From DQG towards DQG+T1+T2, one inequality at a time: difluoramine (NHF₂), (6e, 6o)

The model geometry is Cs, with these bond lengths in Å: each N–F 1.37; N–H 1.03. Angles: F1–N–F2 104°, H–N–F1 101°. H is the Coulomb Hamiltonian of 6 electrons in the 6 natural orbitals of a ¹A′ CASSCF/def2-SVP solution, with 10 inner orbitals (6 a′, 4 a″) kept full. This finite model is defined by its integrals in double precision, and its lower bounds say nothing about the continuum.

Orbitals (Cs labels; main atomic weights):
1 (a′): σ(N–H); N 2p 56%, H 1s 33%
2 (a′): σ(N–F); F 2p 58%, N 2p 36%
3 (a″): σ(N–F); F 2p 68%, N 2p 31%
4 (a′): σ*(N–F); N 2p 37%, F 2p 35%
5 (a″): σ*(N–F); N 2p 59%, F 2p 29%
6 (a′): σ*(N–H); H 1s 56%, N 2p 27%

The determinant Φ with occupations |222000⟩ lies at −253.5346 hartree. E is H's lowest singlet eigenvalue, in millihartree (mEh) from there, and −E will be called the correlation energy. Starting from the DQG lower bound, how much does each short violated inequality of type T1 or T2 buy?

Energy bounds are rounded outwards (lower ones down, upper ones up). The gaps and percentages that follow come from the printed numbers.

⟨H⟩ is linear in the one- and two-electron density matrices (the moments), so its minimum under conditions that every state obeys is a lower bound, here certified in interval arithmetic. The minimizing moments are called the optimum. With annihilators a, occupations n = a†a and their total N, ⟨B†B⟩ ≥ 0 for any linear combination B of monomials aa (D), a†a† (Q) or a†a (G). For aaa (T1) or a†aa (T2), the three-electron terms cancel in ⟨B†B + BB†⟩ ≥ 0. The moments are spin-invariant, and obey the sum rules ⟨X(N − 6)⟩ = ⟨XS_z⟩ = 0 for X = 1 or a†a.

Full CI (95 ¹A′ functions) gives a state Ψ with the leading weights |222000⟩ 0.947, |211110⟩ 0.017, |022002⟩ 0.0080, |202200⟩ 0.0078, |220020⟩ 0.0063, |220200⟩ 0.0043 and occupations 1.976, 1.958, 1.958, 0.047, 0.037, 0.023. Ψ proves E ≤ −102.6119 and is numerically exact, so a lower bound's gap to that is its own slack. DQG gives E ≥ −107.87, a gap of 5.1% of the correlation energy, and DQG+T1+T2 gives E ≥ −102.7451 (0.13%, in 0.7 s). Each step below finds a few monomials that expose a violation in the last optimum, imposes the condition on all their combinations (a small block of its matrix), and minimizes again. Progress is given as a share of the way from DQG to DQG+T1+T2. Moments are uncertified, and those of the DQG optimum include the occupations 1.973, 1.955, 1.957, 0.046, 0.042, 0.027.

Step 1. The optimum violates T1 on orbitals 3 [σ(N–F)] and 4, 5 [σ*(N–F)]. Take B₁ = a₄↓a₄↑a₃↑ and B₂ = a₅↓a₅↑a₃↑ (braces are anticommutators).
rounded mean of | Ψ | DQG
{B₁†, B₁} = n₃↑n₄↑n₄↓ + (1−n₃↑)(1−n₄↑)(1−n₄↓) = 1 − n₃↑ − n₄↑ − n₄↓ + n₃↑n₄↑ + n₃↑n₄↓ + n₄↑n₄↓ | 0.0157 | 0.0184
{B₂†, B₂} = n₃↑n₅↑n₅↓ + (1−n₃↑)(1−n₅↑)(1−n₅↓) | 0.0064 | 0.0049
{B₁†, B₂} = [n₃↑ + (1−n₃↑)]a†₄↑a†₄↓a₅↓a₅↑ = a†₄↑a†₄↓a₅↓a₅↑ | 0.0093 | 0.0113
In the last column the cross term's size exceeds the Cauchy–Schwarz limit √(0.0184×0.0049) = 0.0095. For B = B₁ − 2B₂, ⟨B†B + BB†⟩ = 0.0184 + 4×0.0049 − 4×0.0113 = −0.0072, against 0.0041 in Ψ. Then E ≥ −107.74, up by 0.13, and 2.5% of the way.

Step 2. The optimum violates T1 on orbitals 1 [σ(N–H)], 2, 3 [σ(N–F)] and 4 [σ*(N–F)]. Take B₁ = a₄↑a₃↑a₁↑ and B₂ = a₄↑a₃↑a₂↑.
rounded mean of | Ψ | after step 1
{B₁†, B₁} = n₁↑n₃↑n₄↑ + (1−n₁↑)(1−n₃↑)(1−n₄↑) = 1 − n₁↑ − n₃↑ − n₄↑ + n₁↑n₃↑ + n₁↑n₄↑ + n₃↑n₄↑ | 0.0138 | 0.0148
{B₂†, B₂} = n₂↑n₃↑n₄↑ + (1−n₂↑)(1−n₃↑)(1−n₄↑) | 0.0008 | −0.0003
{B₁†, B₂} = [n₃↑n₄↑ − (1−n₃↑)(1−n₄↑)]a†₁↑a₂↑ = −(1 − n₃↑ − n₄↑)a†₁↑a₂↑ | −0.0021 | −0.0036
The last column's −0.0003 for B₂ is already impossible, and the cross term makes it worse. For B = B₁ + 3B₂, ⟨B†B + BB†⟩ = 0.0148 − 9×0.0003 − 6×0.0036 = −0.0095, against 0.0084 in Ψ. Then E ≥ −107.63, up by 0.11, and 4.7% of the way.

Step 3. The optimum violates T2 on orbitals 2, 3 [σ(N–F)] and 4, 5 [σ*(N–F)]. Take B₁ = a†₄↓a₅↑a₂↑ and B₂ = a†₅↓a₅↑a₃↑.
rounded mean of | Ψ | after step 2
{B₁†, B₁} = n₂↑(1−n₄↓)n₅↑ + (1−n₂↑)n₄↓(1−n₅↑) = n₄↓ − n₂↑n₄↓ + n₂↑n₅↑ − n₄↓n₅↑ | 0.0157 | 0.0188
{B₂†, B₂} = n₃↑n₅↑(1−n₅↓) + (1−n₃↑)(1−n₅↑)n₅↓ | 0.0078 | 0.0059
{B₁†, B₂} = −[n₅↑ + (1−n₅↑)]a†₂↑a†₅↓a₄↓a₃↑ = −a†₂↑a†₅↓a₄↓a₃↑ | −0.0105 | −0.0118
In the last column the cross term's size exceeds the Cauchy–Schwarz limit √(0.0188×0.0059) = 0.0105. For B = B₁ + 2B₂, ⟨B†B + BB†⟩ = 0.0188 + 4×0.0059 − 4×0.0118 = −0.0048, against 0.0049 in Ψ. Then E ≥ −107.53, up by 0.10, and 6.6% of the way.

Step 4. The optimum violates T2 on orbitals 1 [σ(N–H)], 3 [σ(N–F)], 5 [σ*(N–F)] and 6 [σ*(N–H)]. Take B₁ = a†₃↓a₅↑a₁↑ and B₂ = a†₁↓a₆↑a₁↑.
rounded mean of | Ψ | after step 3
{B₁†, B₁} = n₁↑(1−n₃↓)n₅↑ + (1−n₁↑)n₃↓(1−n₅↑) = n₃↓ − n₁↑n₃↓ + n₁↑n₅↑ − n₃↓n₅↑ | 0.0207 | 0.0200
{B₂†, B₂} = n₁↑(1−n₁↓)n₆↑ + (1−n₁↑)n₁↓(1−n₆↑) | 0.0010 | 0.0004
{B₁†, B₂} = −[n₁↑ + (1−n₁↑)]a†₁↓a†₅↑a₆↑a₃↓ = −a†₁↓a†₅↑a₆↑a₃↓ | 0.0025 | 0.0049
In the last column the cross term's size exceeds the Cauchy–Schwarz limit √(0.0200×0.0004) = 0.0028. For B = B₁ − 3B₂, ⟨B†B + BB†⟩ = 0.0200 + 9×0.0004 − 6×0.0049 = −0.0058, against 0.0147 in Ψ. Then E ≥ −107.42, up by 0.11, and 8.8% of the way.

Step 5. The optimum violates T2 on orbitals 1 [σ(N–H)], 2 [σ(N–F)], 4 [σ*(N–F)] and 6 [σ*(N–H)]. Take B₁ = a†₄↓a₆↑a₂↑ and B₂ = a†₄↓a₆↑a₁↑.
rounded mean of | Ψ | after step 4
{B₁†, B₁} = n₂↑(1−n₄↓)n₆↑ + (1−n₂↑)n₄↓(1−n₆↑) = n₄↓ − n₂↑n₄↓ + n₂↑n₆↑ − n₄↓n₆↑ | 0.0214 | 0.0226
{B₂†, B₂} = n₁↑(1−n₄↓)n₆↑ + (1−n₁↑)n₄↓(1−n₆↑) | 0.0010 | 0.0004
{B₁†, B₂} = [(1−n₄↓)n₆↑ − n₄↓(1−n₆↑)]a†₂↑a₁↑ = −(n₄↓ − n₆↑)a†₂↑a₁↑ | 0.0037 | 0.0054
In the last column the cross term's size exceeds the Cauchy–Schwarz limit √(0.0226×0.0004) = 0.0030. For B = B₁ − 3B₂, ⟨B†B + BB†⟩ = 0.0226 + 9×0.0004 − 6×0.0054 = −0.0062, against 0.0082 in Ψ. Then E ≥ −107.37, up by 0.05, and 9.8% of the way.

Step 6. The optimum violates T1 on orbitals 1 [σ(N–H)], 2, 3 [σ(N–F)], 4, 5 [σ*(N–F)] and 6 [σ*(N–H)]. Take B₁ = a₄↑a₂↑a₁↑, B₂ = a₅↑a₃↑a₁↑ and B₃ = a₆↑a₂↑a₁↑.
rounded mean of | Ψ | after step 5
{B₁†, B₁} = n₁↑n₂↑n₄↑ + (1−n₁↑)(1−n₂↑)(1−n₄↑) = 1 − n₁↑ − n₂↑ − n₄↑ + n₁↑n₂↑ + n₁↑n₄↑ + n₂↑n₄↑ | 0.0081 | 0.0069
{B₂†, B₂} = n₁↑n₃↑n₅↑ + (1−n₁↑)(1−n₃↑)(1−n₅↑) | 0.0056 | 0.0050
{B₃†, B₃} = n₁↑n₂↑n₆↑ + (1−n₁↑)(1−n₂↑)(1−n₆↑) | 0.0001 | 0.0002
{B₁†, B₂} = [n₁↑ + (1−n₁↑)]a†₂↑a†₄↑a₅↑a₃↑ = a†₂↑a†₄↑a₅↑a₃↑ | 0.0067 | 0.0060
{B₁†, B₃} = [n₁↑n₂↑ − (1−n₁↑)(1−n₂↑)]a†₄↑a₆↑ = −(1 − n₁↑ − n₂↑)a†₄↑a₆↑ | 0.0004 | 0.0016
{B₂†, B₃} = [n₁↑ + (1−n₁↑)]a†₃↑a†₅↑a₆↑a₂↑ = a†₃↑a†₅↑a₆↑a₂↑ | 0.0004 | −0.0002
For B = B₁ − B₂ − B₃, the last column gives ⟨B†B + BB†⟩ = 0.0069 + 0.0050 + 0.0002 − 2×0.0060 − 2×0.0016 − 2×0.0002 = −0.0035, against 0.0004 in Ψ. Then E ≥ −107.22, up by 0.15, and 13% of the way.

Step 7. The optimum violates T2 on orbitals 2, 3 [σ(N–F)] and 4, 5 [σ*(N–F)]. Take B₁ = a†₄↓a₅↑a₂↑ and B₂ = a†₄↓a₄↑a₃↑.
rounded mean of | Ψ | after step 6
{B₁†, B₁} = n₂↑(1−n₄↓)n₅↑ + (1−n₂↑)n₄↓(1−n₅↑) = n₄↓ − n₂↑n₄↓ + n₂↑n₅↑ − n₄↓n₅↑ | 0.0157 | 0.0186
{B₂†, B₂} = n₃↑n₄↑(1−n₄↓) + (1−n₃↑)(1−n₄↑)n₄↓ | 0.0114 | 0.0091
{B₁†, B₂} = [(1−n₄↓) + n₄↓]a†₂↑a†₅↑a₄↑a₃↑ = a†₂↑a†₅↑a₄↑a₃↑ | 0.0129 | 0.0138
In the last column the cross term's size exceeds the Cauchy–Schwarz limit √(0.0186×0.0091) = 0.0130. For B = 2B₁ − 3B₂, ⟨B†B + BB†⟩ = 4×0.0186 + 9×0.0091 − 12×0.0138 = −0.0093, against 0.0106 in Ψ. Then E ≥ −107.06, up by 0.16, and 16% of the way.

Step 8. The optimum violates T1 on orbitals 1 [σ(N–H)], 3 [σ(N–F)], 5 [σ*(N–F)] and 6 [σ*(N–H)]. Take B₁ = a₅↑a₁↓a₁↑, B₂ = a₆↑a₃↑a₁↓ and B₃ = a₆↑a₃↓a₁↑.
rounded mean of | Ψ | after step 7
{B₁†, B₁} = n₁↑n₁↓n₅↑ + (1−n₁↑)(1−n₁↓)(1−n₅↑) = 1 − n₁↑ − n₁↓ − n₅↑ + n₁↑n₁↓ + n₁↑n₅↑ + n₁↓n₅↑ | 0.0264 | 0.0248
{B₂†, B₂} = n₁↓n₃↑n₆↑ + (1−n₁↓)(1−n₃↑)(1−n₆↑) | 0.0027 | 0.0021
{B₃†, B₃} = n₁↑n₃↓n₆↑ + (1−n₁↑)(1−n₃↓)(1−n₆↑) | 0.0010 | 0.0010
{B₁†, B₂} = −[n₁↓ + (1−n₁↓)]a†₁↑a†₅↑a₆↑a₃↑ = −a†₁↑a†₅↑a₆↑a₃↑ | 0.0063 | 0.0078
{B₁†, B₃} = [n₁↑ + (1−n₁↑)]a†₁↓a†₅↑a₆↑a₃↓ = a†₁↓a†₅↑a₆↑a₃↓ | −0.0025 | −0.0043
{B₂†, B₃} = [n₆↑ + (1−n₆↑)]a†₁↓a†₃↑a₃↓a₁↑ = a†₁↓a†₃↑a₃↓a₁↑ | −0.0006 | −0.0003
For B = B₁ − 2B₂ + 2B₃, the last column gives ⟨B†B + BB†⟩ = 0.0248 + 4×0.0021 + 4×0.0010 − 4×0.0078 − 4×0.0043 + 8×0.0003 = −0.0088, against 0.0108 in Ψ. Then E ≥ −107.04, up by 0.02, and 16% of the way.

Some later steps, taken in the same way:
step | type | the block's lowest eigenvalue | E ≥ | of the way | gap over −E
10 | T2 | −0.00054 | −106.99 | 17% | 4.3%
15 | T1 | −0.00075 | −106.49 | 27% | 3.8%
20 | T2 | −0.00063 | −106.33 | 30% | 3.6%
30 | T2 | −0.00019 | −106.02 | 36% | 3.3%
40 | T2 | −0.00027 | −105.64 | 44% | 3.0%

At step 10, withdrawing the block of step 1, 2, 3, 4, 5, 6, 7 or 8 would cost 0.11, 0.01, 0.07, 0.19, 0.18, 0.22, 0.16 or 0.03 mEh. After step 40, the whole matrices still have an eigenvalue of −0.0019 in T1 and −0.0028 in T2.